A sum of squares for a compass model on an infinite decorated chain of four sites per cell

Each site has a spin ½ with Pauli matrices X, Y, Z, and a string is a product of these. H is the sum of h over all shifts of the site numbers by multiples of 4. Enclose the ground-state energy per cell, e₀, for
  (a) h = −X₁X₃ + Y₁Y₄ − Y₂Y₃ − X₂X₆ + Z₃Z₇ + Z₄Z₆
  (b) h = −Z₁Z₃ + 2X₁X₄ − X₂X₃ + Z₂Z₆ + Y₃Y₇ + 2Y₄Y₆

Bounds are rounded outwards (lower ones down, upper ones up). Percentages come from the rounded numbers as printed.

(a) Giving each term its own lowest eigenvalue, e₀ ≥ −6. The aim is to write the energy as a constant plus squares A†A, whose means cannot be negative. H is unchanged by shifts. Average the ground state over them, and write ≃ between operators that then have equal means. In A†A, two strings with real coefficients leave a cross term only if they commute, and a relative factor i reverses that. Take
  A₁ = 3 − 2X₂X₆ + 2Z₄Z₆ − Y₆Y₇ − iY₁X₄Z₆
    A₁†A₁ = 19 − 12X₂X₆ + 12Z₄Z₆ − 6Y₆Y₇ + 4Y₁X₂X₄Y₆ + 4Y₁Y₄ − 2Y₁X₄X₆Y₇ ≃ 19 − 12X₂X₆ + 12Z₄Z₆ − 6Y₂Y₃ + 4Y₁X₂X₄Y₆ + 4Y₁Y₄ − 2Y₁X₄X₆Y₇
  A₂ = 4 + 5Y₁Y₄ + 3iZ₁X₃Y₄ + 2iX₂Z₄Y₆ − iZ₄X₆Y₇
    A₂†A₂ = 55 + 40Y₁Y₄ − 30X₁X₃ − 20Y₁X₂X₄Y₆ + 10Y₁X₄X₆Y₇
  A₃ = 5 + 4Z₃Z₇ − 2X₅X₇ − 2Y₆Y₇
    A₃² = 49 + 40Z₃Z₇ − 20X₅X₇ − 20Y₆Y₇ ≃ 49 + 40Z₃Z₇ − 20X₁X₃ − 20Y₂Y₃
Let W = 10A₁†A₁ + 2A₂†A₂ + 3A₃², and compare it with the energy term by term:
operator | coefficient in W | in 120h
X₁X₃ | 2·(−30) + 3·(−20) = −120 | −120
Y₁Y₄ | 10·4 + 2·40 = 120 | 120
Y₂Y₃ | 10·(−6) + 3·(−20) = −120 | −120
X₂X₆ | 10·(−12) = −120 | −120
Z₃Z₇ | 3·40 = 120 | 120
Z₄Z₆ | 10·12 = 120 | 120
Y₁X₂X₄Y₆ | 10·4 + 2·(−20) = 0 | 0
Y₁X₄X₆Y₇ | 10·(−2) + 2·10 = 0 | 0
1 | 10·19 + 2·55 + 3·49 = 447 | 0
So 120h ≃ W − 447. As ⟨W⟩ ≥ 0, e₀ ≥ −3.725.

For an upper bound, take these blocks side by side (unnormalized, with Z = 1 on ↑), repeated every eight sites:
  |↑↑⟩ + |↑↓⟩ − |↓↑⟩ + |↓↓⟩ on sites 1 and 4, with ⟨X₁⟩ = ⟨Z₄⟩ = 0, ⟨Y₁Y₄⟩ = −1
  7|↑↑↑⟩ − 6|↑↑↓⟩ − |↑↓↑⟩ + |↑↓↓⟩ − 7|↓↑↑⟩ + 7|↓↑↓⟩ − |↓↓↑⟩ + |↓↓↓⟩ on sites 2, 3 and 6, with ⟨X₂⟩ = −178/187, ⟨Z₂⟩ = −13/187, ⟨X₃⟩ = 2/187, ⟨Z₃⟩ = 179/187, ⟨X₆⟩ = −186/187, ⟨Y₆⟩ = 0, ⟨Z₆⟩ = 13/187, ⟨X₂X₆⟩ = 178/187, ⟨Y₂Y₃⟩ = 54/187
  |↑↑↑⟩ − |↑↑↓⟩ − 7|↑↓↑⟩ − 4|↑↓↓⟩ − |↓↑↑⟩ − |↓↑↓⟩ + 4|↓↓↑⟩ − 7|↓↓↓⟩ on sites 5, 7 and 8, with ⟨Y₇⟩ = ⟨Z₈⟩ = 0, ⟨Z₇⟩ = ⟨Y₅Y₈⟩ = −63/67, ⟨X₅X₇⟩ = 22/67
A term's mean is the product of its parts' means in the blocks. The terms of h and of its shift by 4 give e₀ ≤ [−1 − 54/187 − 178/187 + (179/187)·(−63/67) − 22/67 − 63/67 − (−186/187)·(−178/187) + (−63/67)·(179/187)]/2 ≤ −3.1281.

Hence −3.725 ≤ e₀ ≤ −3.1281, a gap of 19% of the trial energy's depth below the spectrum's mean (at 0). A ring of 12 sites, which the trial state does not fit, gives −3.089 (uncertified).

(b) Term by term, e₀ ≥ −8. Average as before. Take
  A₁ = 4 + 5X₁X₄ + 2iY₁Z₃X₄ − 2iZ₂Y₄X₆ − iY₄Z₆X₇
    A₁†A₁ = 50 + 40X₁X₄ − 20Z₁Z₃ + 20X₁Z₂Z₄X₆ + 10X₁Z₄Z₆X₇
  A₂ = 5 + 4Y₃Y₇ − 2Z₅Z₇ − 2X₆X₇
    A₂² = 49 + 40Y₃Y₇ − 20Z₅Z₇ − 20X₆X₇ ≃ 49 + 40Y₃Y₇ − 20Z₁Z₃ − 20X₂X₃
  A₃ = 4Y₄ + 4Y₆ − 2iX₁Z₄ + 2iZ₂X₆ + iZ₆X₇
    A₃†A₃ = 41 + 32Y₄Y₆ + 16X₁X₄ + 16Z₂Z₆ − 8X₆X₇ − 8X₁Z₂Z₄X₆ − 4X₁Z₄Z₆X₇ ≃ 41 + 32Y₄Y₆ + 16X₁X₄ + 16Z₂Z₆ − 8X₂X₃ − 8X₁Z₂Z₄X₆ − 4X₁Z₄Z₆X₇
Let W = 2A₁†A₁ + 2A₂² + 5A₃†A₃:
operator | in W | in 80h
Z₁Z₃ | 2·(−20) + 2·(−20) = −80 | −80
X₁X₄ | 2·40 + 5·16 = 160 | 160
X₂X₃ | 2·(−20) + 5·(−8) = −80 | −80
Z₂Z₆ | 5·16 = 80 | 80
Y₃Y₇ | 2·40 = 80 | 80
Y₄Y₆ | 5·32 = 160 | 160
X₁Z₂Z₄X₆ | 2·20 + 5·(−8) = 0 | 0
X₁Z₄Z₆X₇ | 2·10 + 5·(−4) = 0 | 0
1 | 2·50 + 2·49 + 5·41 = 403 | 0
So 80h ≃ W − 403. Thus e₀ ≥ −5.0375.

For an upper bound, start from the uniform mixture with X₁X₄ = Z₂Z₆ = Y₃Y₇ = −1, repeated every four sites. With c = cos θ and s = sin θ, U = exp(iθG/2) has U†PU = cP + i·sPG if P anticommutes with G. Apply U, with all its repeats, in turn for
  G = X₁Z₄Y₆, c₁ = 15/17, s₁ = −8/17
  G = Y₁Z₃X₄, c₂ = 40/41, s₂ = −9/41
Only products of the fixed strings have nonzero means in the starting state, so ⟨Z₁Z₃⟩ = −c₁s₂ = 135/697, ⟨X₁X₄⟩ = −c₁c₂ = −600/697, ⟨X₂X₃⟩ = 0, ⟨Z₂Z₆⟩ = −c₁² = −225/289, ⟨Y₃Y₇⟩ = −c₂² = −1600/1681, ⟨Y₄Y₆⟩ = s₁c₂ = −320/697. This gives ⟨h⟩ = −135/697 + 2·(−600/697) − 225/289 − 1600/1681 + 2·(−320/697) ≤ −4.5639.

Hence −5.0375 ≤ e₀ ≤ −4.5639, a gap of 10% of the trial energy's depth below the spectrum's mean (at 0). A ring of 12 sites, which the trial state does not fit, gives −4.247.